Delsarte–Yudin bounds for 230 particles on the sphere S⁵ with the Riesz repulsion 1/√r

N = 230 classical particles lie on the unit sphere in ℝ⁶, and r is the chord between two. The energy E sums 1/√r over all 26335 pairs, and E₀ is its minimum.

Bounds are rounded outwards (lower ones down, upper ones up). Gaps come from the printed bounds.

With t = x·y = 1 − r²/2, a pair has f(t) = 1/(2 − 2t)^(1/4). The zonal polynomials of S⁵ are P₁ = t, P₂ = (6t² − 1)/5, P₃ = (8t³ − 3t)/5, P₄ = (80t⁴ − 48t² + 3)/35, P₅ = (24t⁵ − 20t³ + 3t)/7, P₆ = (112t⁶ − 120t⁴ + 30t² − 1)/21, … By the addition theorem, each structure factor S_k = 1 + (1/115) Σ_pairs P_k(t) is a sum of squares. For h = Σ c_k P_k,
E = 26450 c₀ − 115 h(1) + Σ_pairs (f − h) + 115 Σ_(k≥1) c_k S_k,
so E₀ ≥ 26450 c₀ − 115 h(1) if h ≤ f and c₁, c₂, … ≥ 0.

Where should h touch f? The uniform moments are ⟨t^j⟩ = 0, 1/6, 0, 1/16, 0, 1/32, 0, 7/384, 0, … If S₁ to S_m vanished, a particle's 229 partners would have Σ t^j = 230⟨t^j⟩ − 1 = −1, 112/3, −1, 107/8, −1, 99/16, −1, 613/192, −1, … up to j = m. Rule m, the Gauss or Radau quadrature for these sums, puts w partners at each root t of a polynomial. As f's derivatives are nonnegative, its Hermite interpolant there is an h ≤ f. Each has c_k ≥ 0, and proves E₀ ≥ 115 Σ w f. The last column is the rule's own 1 + Σ w P_(m+1)(t), which no real configuration can make negative. All entries are calculated from the unrounded t and w.
m | polynomial | t (w) | f(t) | lower bound | S_(m+1)
1 | 229t + 1 | −0.004 (229) | 0.8400 | 22120 | −45
2 | (t + 1)(684t − 109) | −1 (32.34), 0.159 (196.66) | 0.7071, 0.8782 | 22490 | −49
3 | 669t² + 15t − 109 | −0.415 (112.56), 0.393 (116.44) | 0.7710, 0.9525 | 22734 | −17
4 | (t + 1)(872t² − 188t − 109) | −1 (8.18), −0.262 (132.89), 0.477 (87.92) | 0.7071, 0.7934, 0.9890 | 22790.9 | −18
5 | 1624t³ + 120t² − 579t − 15 | −0.623 (48.26), −0.026 (124.58), 0.575 (56.16) | 0.7451, 0.8356, 1.041 | 22830.1 | −7.2
6 | (t + 1)(7520t³ − 1416t² − 2256t + 177) | −1 (2.71), −0.502 (68.19), 0.076 (113.68), 0.614 (44.42) | 0.7071, 0.7595, 0.8577, 1.067 | 22840.81 | −6.7
7 | 6120t⁴ + 1400t³ − 3252t² − 420t + 177 | −0.748 (20.23), −0.317 (81.25), 0.188 (92.87), 0.648 (34.64) | 0.7314, 0.7849, 0.8858, 1.092 | 22846.69 | −1.8
8 | (t + 1)(7080t⁴ + 440t³ − 3540t² − 132t + 177) | −1 (0.81), −0.679 (28.34), −0.257 (81.61), 0.218 (85.69), 0.655 (32.55) | 0.7071, 0.7388, 0.7941, 0.8943, 1.098 | 22847.53 | 1.2
At m = 9, 576t⁵ + 840t⁴ − 200t³ − 420t² − 12t + 21 has a root outside (−1, 1). Rule 8 has S₁₀ = 6.9, S₁₁ = −1.0, S₁₂ = −2.0, S₁₃ = 0.78, S₁₄ = 2.6.

For an explicit h of degree 5, round the nodes to −0.6, −0.6, 0, 0, 0.6, 0.6 (doubled where h is tangent). Calculated unrounded and shown to 5 decimals, f's divided differences are
order 0: 0.74767, 0.74767, 0.8409, 0.8409, 1.05737, 1.05737
order 1: 0.11682, 0.15537, 0.21022, 0.36079, 0.66086
order 2: 0.06424, 0.09142, 0.25095, 0.50011
order 3: 0.0453, 0.13294, 0.41527
order 4: 0.07303, 0.23528
order 5: 0.13521
h = 0.74767 + 0.11682(t + 0.6) + 0.06424(t + 0.6)² + 0.0453(t + 0.6)²t + 0.07303(t + 0.6)²t² + 0.13521(t + 0.6)²t²(t − 0.6)
= 0.8409 + 0.21022t + 0.11569t² + 0.08426t³ + 0.15416t⁴ + 0.13521t⁵
= 0.86981 + 0.26717 P₁ + 0.17348 P₂ + 0.12308 P₃ + 0.06744 P₄ + 0.03944 P₅.
Here f − h = (t + 0.6)²t²(t − 0.6)² f⁽⁶⁾(ξ)/720 ≥ 0, h(1) = 1.5404 and E₀ ≥ 22829.

Rule 8 violates S₁₁ ≥ 0. Linear programs go further, with h ≤ f proved in interval arithmetic.
degree | k > 8 held at S_k ≈ 0 | nearest shells t (w) with w ≥ 0.01, uncertified | lower bound | next S_k ≤ −0.002 (k ≤ 26) | seconds
11 | 11 | −0.251 (81.05), 0.22 (85.08), 0.656 (32.44) | 22847.56 | S₁₂ = −2.9 | 0.05
12 | 11, 12 | −0.153 (58.24), 0.239 (78.09), 0.658 (31.67) | 22847.74 | S₁₃ = −1.2 | 0.05
13 | 11, 12, 13 | −0.082 (47.78), 0.251 (72.75), 0.659 (31.28) | 22847.81 | S₁₄ = −0.090 | 0.05
14 | 11, 12, 13, 14 | −0.078 (47.23), 0.252 (72.43), 0.659 (31.27) | 22847.82 | S₁₇ = −0.38 | 0.05
26 | 11, 12, 13, 14, 17 | −0.075 (46.65), 0.252 (72.28), 0.659 (31.26) | 22847.82 | – | 0.1

The best of 47 numerical descents has, numerically, 230 inequivalent sites, with t from −0.956 to 0.759. Its verified energy gives 22847.82 ≤ E₀ ≤ 22849.14. Random positions average 22965.6, so the correlation energy (the amount that the upper bound saves) is 116.5. Relative to the correlation energy, the gap is 626% at degree 1, 308% at 2, 99% at 3, 50% at 4, 16% at 5, 7.2% at 6, 2.1% at 7, 1.4% at 8, 1.4% at 11, 1.2% at 12, 1.1% at 13, 1.1% at 14 and 1.1% at 26.

Of the remaining gap of 1.32, Σ (f − h) supplies 48.2% (all shares are uncertified, and from unrounded values). Here the trial's pairs are assigned to the relaxed optimum's nearest shell in t:
r | partners, relaxed | partners, trial | share of gap
0.825 | 31.3 | 32.95 | 40.7%
1.223 | 72.3 | 70.51 | 6.8%
1.467 | 46.7 | 46.53 | 0.4%
1.646 | 55.5 | 52.34 | 0.1%
1.800 | 4.09 | 13.74 | under 0.1%
1.855 | 18.3 | 11.21 | 0.1%
1.981 | 0.88 | 1.72 | 0.1%
The S_k supply 51.8%, with 8.7% from those that the next table leaves out. Forbidding P_k at degree 26 adds the last column to the relative gap. A 0 means zero within the solvers' tolerance.
k | c_k | relaxed S_k | trial S_k | share of gap | loss
1 | 0.271 | 0 | 8.1×10⁻⁹ | under 0.1% | 2300%
2 | 0.186 | 0 | 6.4×10⁻⁶ | under 0.1% | 519%
6 | 0.0366 | 0 | 0.011 | 3.4% | 13%
7 | 0.0162 | 0 | 0.061 | 8.5% | 4.5%
8 | 0.00439 | 0 | 0.49 | 18.8% | 0.25%
9 | 0 | 2.4 | 2.8 | 0% | 0
10 | 0 | 4.3 | 2.1 | 0% | 0
11 | 0.00113 | 0 | 0.55 | 5.4% | 0.057%
12 | 0.00152 | 0 | 0.53 | 7.0% | 0.22%

No slack term can exceed the gap, so a ground state has every r ≥ 0.11 (by interval bounds on the last f − h; the trial's least is 0.694) and S₁ ≤ 1.32/(115c₁) ≤ 0.043, or |Σx| ≤ 3.2.